Local energies of the spin-(1, 3/2) XYZ bond-alternating chain

Each cell n ∈ ℤ has spins aₙ and bₙ of lengths 1 and 3/2 (ħ = 1), and

H = Σₙ [−aˣₙbˣₙ − 0.75 aʸₙbʸₙ − 0.8 aᶻₙbᶻₙ + 2 bˣₙaˣₙ₊₁ + 1.5 bʸₙaʸₙ₊₁ + 1.6 bᶻₙaᶻₙ₊₁].

Bound the ground-state energy per cell, e, by Barta's inequality with Jastrow functions.

Bounds are rounded outwards (lower ones down, upper ones and ⟨H⟩ up). Gaps come from the printed bounds.

Turning a₁, b₁, a₃, b₃, … by π about z leaves no positive off-diagonal element. The ground state is then nonnegative, so for any ψ > 0, e is an average of the local energy Hψ/ψ per cell over configurations, and at least its minimum. For spins of length s and z component m, put ψ = φ Π √binomial(2s, s + m). A step from m to m ± 1 then contributes s ∓ m in place of a square root. A pattern lists the sites in the order a₁, b₁, a₂, … and repeats. In patterns, +, 0 and − are m = 1, 0 and −1. Single and double arrows are m = ±½ and ±3/2.

For φ = 1 the local energy is 0.075 on +⇑, −2.975 on +↑, −6.025 on +↓, −9.075 on +⇓ and −9.225 on +⇑−⇓, and a search of all patterns finds nothing lower than −9.225.

For φ = Πₙ u^((aᶻₙ)²) v^((bᶻₙ)²), lowering aᶻₙ and lowering bᶻₙ multiplies φ by u^(−2aᶻₙ + 1) v^(−2bᶻₙ + 1); lowering aᶻₙ and raising bᶻₙ, by u^(−2aᶻₙ + 1) v^(2bᶻₙ + 1); lowering bᶻₙ and lowering aᶻₙ₊₁, by u^(−2aᶻₙ₊₁ + 1) v^(−2bᶻₙ + 1); lowering bᶻₙ and raising aᶻₙ₊₁, by u^(2aᶻₙ₊₁ + 1) v^(−2bᶻₙ + 1) (with the values before the move).

pattern | local energy | at u = 9/8, v = 4/3
+⇑ | 1.2 − 1.125u⁻¹v⁻² | 0.6375
+↑ | 0.4 − 0.75u⁻¹ − 2.625u⁻¹v² | −4.4148
+↓ | −0.4 − 5.25u⁻¹ − 0.375u⁻¹v² | −5.6593
+⇓ | −1.2 − 7.875u⁻¹v⁻² | −5.1375
0↑ | −3u − 1.5uv² | −6.3750
+⇑−⇓ | −3.6 − 5.625u⁻¹v⁻² | −6.4125
+↑−↓ | −1.2 − 3.75u⁻¹ − 1.125u⁻¹v² | −6.3111

Each piece of the local energy depends on at most two consecutive spins, so a configuration is a path through overlapping words, and the lowest is a cycle. The table shows a few, including the lowest from a search of them all, the pattern +⇑−⇓, so e ≥ −6.4125.

For φ = Πₙ u^((aᶻₙ)²) v^(2 aᶻₙbᶻₙ) w^((bᶻₙ)²) t^(2 bᶻₙaᶻₙ₊₁), lowering aᶻₙ and lowering bᶻₙ multiplies φ by u^(−2aᶻₙ + 1) v^(−2aᶻₙ − 2bᶻₙ + 2) w^(−2bᶻₙ + 1) t^(−2bᶻₙ₋₁ − 2aᶻₙ₊₁); lowering aᶻₙ and raising bᶻₙ, by u^(−2aᶻₙ + 1) v^(2aᶻₙ − 2bᶻₙ − 2) w^(2bᶻₙ + 1) t^(−2bᶻₙ₋₁ + 2aᶻₙ₊₁); lowering bᶻₙ and lowering aᶻₙ₊₁, by u^(−2aᶻₙ₊₁ + 1) v^(−2aᶻₙ − 2bᶻₙ₊₁) w^(−2bᶻₙ + 1) t^(−2bᶻₙ − 2aᶻₙ₊₁ + 2); lowering bᶻₙ and raising aᶻₙ₊₁, by u^(2aᶻₙ₊₁ + 1) v^(−2aᶻₙ + 2bᶻₙ₊₁) w^(−2bᶻₙ + 1) t^(2bᶻₙ − 2aᶻₙ₊₁ − 2).

pattern | local energy | at u = 24/25, v = 18/17, w = 12/11, t = 14/17
+⇑ | 1.2 − 0.75u⁻¹v⁻⁵w⁻²t⁻³ − 0.375u⁻¹v⁻³w⁻²t⁻⁵ | −0.4132
+↑ | 0.4 − 0.5u⁻¹v⁻³t⁻¹ − 0.25u⁻¹v⁻¹t⁻³ − 0.875u⁻¹v⁻¹w²t − 1.75u⁻¹vw²t⁻¹ | −4.2061
+↓ | −0.4 − 0.25u⁻¹v⁻¹w²t − 1.75u⁻¹vt³ − 0.125u⁻¹vw²t⁻¹ − 3.5u⁻¹v³t | −5.4824
+⇓ | −1.2 − 2.625u⁻¹v³w⁻²t⁵ − 5.25u⁻¹v⁵w⁻²t³ | −5.6487
+⇑−⇓ | −3.6 − 5.25u⁻¹v⁻⁵w⁻²t³ − 0.375u⁻¹v⁻³w⁻²t⁵ | −5.6333
+↓−↑ | 1.2 − 1.75(u⁻¹v⁻¹w²t⁻¹ + u⁻¹vt⁻³) − 0.125u⁻¹vw²t − 0.5u⁻¹v³t⁻¹ | −5.6296
0↑0↓ | −0.4375uv⁻³w²t − 2.625uv⁻¹t⁻¹ − 0.125uv⁻¹w²t³ − 0.375uvt − 0.875uvw²t⁻³ − 0.0625uv³w²t⁻¹ | −5.6241
−⇑−↑ | −0.8 − 0.875u⁻¹vt⁵ − 0.1875u⁻¹vw²t − 3.9375u⁻¹v³w⁻²t³ − 1.75u⁻¹v⁵t | −5.6511

With words of four spins, the search finds no cycle below the pattern −⇑−↑, so e ≥ −5.6511.

A matrix-product state of bond dimension 32 gives e ≤ −5.218. Each row below optimizes one factor for every product of z components of its type and of even degree. Distances count places in the order above. The factors printed above were simplified, so a row of the same type can do better. A gap is the distance to −5.218 as a fraction of |e| ≈ 5.218.

products | factors | e ≥ | gap | some lowest patterns | ⟨H⟩ in ψ | time
one site | 2 | −6.383 | 22% | 0↑, +⇑−⇓, +↑−↓ | −4.004 | 0.02 s
pairs, distance ≤ 1 | 4 | −5.633 | 8.0% | −⇑, +⇑−⇓, +↓−↑ | −5.044 | 0.04 s
pairs, distance ≤ 2 | 6 | −5.566 | 6.7% | +⇑−⇓, +↓−↑, 0↑0↓ | −5.143 | 0.06 s
pairs, distance ≤ 3 | 8 | −5.505 | 5.5% | +⇑−⇓, 0↑0↓, +↑0↓−↑ | not computed | 0.5 s
degree ≤ 4, distance ≤ 1 | 8 | −5.524 | 5.9% | +⇑−⇓, +↑−↓, +↓0↓ | −5.105 | 0.1 s
degree ≤ 4, distance ≤ 2 | 20 | −5.451 | 4.5% | +⇑−⇓, +↑−↓, +↓0↓ | −5.183 | 1 s

So local energies and that state give −5.451 ≤ e ≤ −5.218. The lower bound comes from the optimized factors of the row “degree ≤ 4, distance ≤ 2”, by a separate certificate that is not printed. For comparison, locally translation-invariant density matrices on four spins give e ≥ −5.337 (0.1 s), a gap of 0.119, which is 2.0 times narrower than the 0.233 of local energies. Altogether, with those density matrices, −5.337 ≤ e ≤ −5.218.